A one-dimensional cluster A₂BC with contact forces

The real line holds two bosons A of mass 1, one particle B of mass 2 and one particle C of mass 3. H = Σpᵢ²/2mᵢ + Σgᵢⱼδ(xᵢ − xⱼ) over six pairs (ħ = 1), where g(AA) = −3, g(AB) = −1, g(AC) = 0 and g(BC) = −1. Is A₂BC stable, and where is the bottom E of its spectrum?

Decimal bounds, including those on the margin of stability, are rounded outwards (lower ones down, upper ones up). Percentages come from the printed bounds.

A pair of reduced mass μ has the cusp exp(−κ|x|), with κ = −μg: κ(AA) = 3 × 1/2 = 3/2, κ(AB) = 1 × 2/3 = 2/3, κ(AC) = 0 × 3/4 = 0 and κ(BC) = 1 × 6/5 = 6/5. So A₂ is bound at −½ × 3/2 × 3 = −9/4, AB is bound at −½ × 2/3 × 1 = −1/3 and BC is bound at −½ × 6/5 × 1 = −3/5.

Hall–Post: the internal kinetic energy is the sum of the pairs' relative ones with weights (mᵢ + mⱼ)/7, and each weight divides that pair's energy. That gives E ≥ −(9/4)/(2/7) − 2 × (1/3)/(3/7) − (3/5)/(5/7) = −18487/1800 ≥ −10.2706.

Barta: E is at least the least Hψ/ψ of any positive ψ. The product ψ of the six cusps cancels every δ, and decays in each gap at the rate a = Σκ of the pairs spanning it. With vᵢ = −∂ᵢ ln ψ/mᵢ, the six orderings up to reflection have
ordering | a | v | Hψ/ψ = −Σ½mv² | probability
AABC | 13/6, 4/3, 6/5 | −13/6, 5/6, 1/15, 2/5 | −169/72 − 25/72 − 1/225 − 6/25 = −529/180 | 0.3824
AACB | 13/6, 4/3, 38/15 | −13/6, 5/6, −2/5, 19/15 | −169/72 − 25/72 − 6/25 − 361/225 = −817/180 | 0.1811
ABAC | 13/6, 101/30, 6/5 | −13/6, −3/5, 13/6, 2/5 | −169/72 − 9/25 − 169/72 − 6/25 = −953/180 | 0.1514
ABCA | 13/6, 101/30, 13/6 | −13/6, −3/5, 2/5, 13/6 | −169/72 − 9/25 − 6/25 − 169/72 = −953/180 | 0.0839
ACAB | 13/6, 101/30, 38/15 | −13/6, −2/5, 5/6, 19/15 | −169/72 − 6/25 − 25/72 − 361/225 = −817/180 | 0.0717
BAAC | 38/15, 101/30, 6/5 | −19/15, −5/6, 13/6, 2/5 | −361/225 − 25/72 − 169/72 − 6/25 = −817/180 | 0.1295
The least value, in ABAC and ABCA, proves E ≥ −953/180 ≥ −5.2945. The probabilities go as 1/Πa, and averaging with their unrounded values gives E ≤ −4187/1020 ≤ −4.1049.

The v need not be a gradient. Squaring ∂ᵢ + mᵢvᵢ proves E ≥ −max Σ½mv² whenever the separation speeds of two neighbours, before and after their exchange, add up to at least −2g: 6 for AA, 2 for AB, 0 for AC and 2 for BC. The optimum rounds to this, with v reversed and negated in mirror images.
ordering | v | Σ½mv²
AABC | −2.65, 0.35, 0.14, 0.68 | 4.2857
AACB | −2.22, 0.78, −0.29, 1.17 | 4.26345
ABAC | −2.12, −0.42, 1.79, 0.39 | 4.2538
ABCA | −1.99, −0.57, 0.43, 1.83 | 4.25675
ACAB | −2.09, −0.38, 0.69, 1.27 | 4.2516
BAAC | −1.2, −0.9, 2.1, 0.39 | 4.27815
In AABC, for instance, AA has 2 × 3 = 6, AB has −0.21 + 2.21 = 2 with ABAC and BC has 0.54 + 1.46 = 2 with AACB. Hence E ≥ −4.2857.

For an upper bound, let the rate in a gap depend freely on the two groups that it separates: a = 2.3 for A–ABC, 2.5 for B–A₂C, 1.5 for C–A₂B, 1.8 for A₂–BC and 3.4 for AB–AC.
ordering | probability | v | Σ½mv² | contacts Σga
AABC | 0.3049 | −2.3, 0.5, 0.15, 0.5 | 3.168 | −6.9 − 1.8 − 1.5 = −10.2
AACB | 0.1830 | −2.3, 0.5, −7/30, 1.25 | 4.414 | −6.9 − 2.5 = −9.4
ABAC | 0.1614 | −2.3, −0.55, 1.9, 0.5 | 5.128 | −2.3 − 3.4 = −5.7
ABCA | 0.1053 | −2.3, −0.55, 11/30, 2.3 | 5.794 | −2.3 − 3.4 = −5.7
ACAB | 0.0969 | −2.3, −11/30, 0.9, 1.25 | 4.814 | −2.5
BAAC | 0.1485 | −1.25, −0.9, 1.9, 0.5 | 4.148 | −2.5 − 10.2 = −12.7
The unrounded entries give E ≤ −4.1852, and sums of 3, 8 and 24 such functions, with identical particles told apart and then symmetrized, give −4.1993, −4.2154 and −4.2199 (1.1 s).

Against E ≤ −4.2199, relative gaps are 143% for Hall–Post, 25% for Barta and 1.1% for the unrounded v, whose bound is −4.2675 (10 ms). Uncertified, the optimum's multipliers (and the trial state) give probability 0.238 (0.278) to AABC, 0.206 (0.189) to AACB and 0.184 (0.163) to ABAC, the trial state's three likeliest orderings, while ⟨δ⟩ is 1.62 (1.62) for AA, 1.17 (1.15) for AB, 0.70 (0.76) for AC and 1.33 (1.29) for BC.

The same bound on the fragments gives thresholds of at least −3.5539 for C + A₂B, −57/20 for A₂ + BC, at least −2.2501 for B + A₂C, at least −0.9815 for A + ABC and −1/3 for AB + AC. So A₂BC is stable, by at least 0.6660, or about 16% of |E|.